Counting the vibrational levels of ⁶⁹Ga⁺–⁴He

Let ρ = r/(3.3 Å) > 0 be the scaled separation in ⁶⁹Ga⁺–⁴He, and u = 1/ρ. Without rotation, in cm⁻¹,

H = −B d²/dρ² + V, B = 0.4092, V = −43u⁴ − 301u⁶ + 240u⁸.

B belongs to the reduced mass 3.783 daltons. V was fitted to counterpoise-corrected CCSD(T) energies in a diffuse triple-zeta basis from 2.7 to 6.3 Å (rms error 2% of the depth), so its coefficients are not the true long-range constants. The rounded numbers define H, whose continuum starts at 0.

Bound the number N of negative eigenvalues, and the scattering length of this model. All claims are about this model, not about experiment.

Bounds on the scattering length, and figures marked "at least" or "at most", are rounded outwards (lower ones down, upper ones up).

The substitution ψ(ρ) = ρφ(u) turns ⟨H⟩/B into ∫(φ′² + qφ²)du, where bound states have φ(0) = 0, and

q = V/(Bu⁴) ≈ −105.1 − 735.6u² + 586.5u⁴.

The long tail is now a finite well, since q ≥ 0 beyond u ≈ 1.17629. Bargmann's bound is the integral of u|q| over that well, about 72.7 + 352.07 − 258.94 = 165.83, so N ≤ 165.

The curve Au⁶ − Cu⁴ is solvable at zero energy, by u·exp(−√(A/B)u²/2) times Laguerre polynomials, and gains a level each time C/√(AB) passes 3, 7, 11, …. It lies under V for A = 130 and C = 236.6, as 193.6 − 431u² + 240u⁴ ≥ 0. Then C/√(AB) = 32.44, so N ≤ 8.

By Sturm's oscillation theorem, N is the number of nodes of the solution of φ″ = qφ that decays into the repulsive wall; it need not vanish at u = 0. Enclose q between staircases and integrate from a point beyond which q ≥ 0. The higher staircase, started with φ = 0, raises H and can only lose nodes. The lower one, started with φ′ = 0, can only gain them. On 4 steps of 0.3, with the phase 0.3√(−q) of each step in units of π:

u | q at most | phase | nodes so far | q at least | phase | nodes so far
1.2 to 0.9 | 52 | – | 0 | −317 | 1.70 | 2
0.9 to 0.6 | −293 | 1.63 | 2 | −336 | 1.75 | 3
0.6 to 0.3 | −166 | 1.23 | 3 | −294 | 1.64 | 5
0.3 to 0 | −105 | 0.98 | 4 | −167 | 1.23 | 6

These staircases give 4 ≤ N ≤ 6. Once the two counts agree, no level crosses zero between the staircases, and the scattering length −3.3φ′(0)/φ(0) Å lies between theirs. Starting from u = 1.5:

steps | N | scattering length (Å) | time
16 | 5 to 6 | no bound | 10 ms
64 | 5 | [−36, −6] | 40 ms
256 | 5 | [−22.4, −15.4] | 9 ms
1024 | 5 | [−19.7, −17.9] | 40 ms
4096 | 5 | [−19.00, −18.57] | 200 ms

So ⁶⁹Ga⁺–⁴He has exactly 5 vibrational levels in this model. Bargmann's integral is 33.2 times that, and the solvable curve has 3 too many. The semiclassical count, the integer part of ∫√(−q)du/π + 1/4 = 5.667, is right. Gribakin and Flambaum's estimate of the length is −33.8283 tan 5.1671586π = −19.601 Å, which is too low by at least 0.60 Å. Some other isotopes, with 4096 steps:

pair | B | semiclassical | N | scattering length (Å)
⁶⁹Ga⁺–³He | 0.5356 | 4.98 | 4 | [−576, −490]
⁷¹Ga⁺–³He | 0.5351 | 4.99 | 4 | [−669, −557]

Gaps and ratios use the printed bounds unless stated. Intermediate decimals and uncertified values are each rounded from full precision.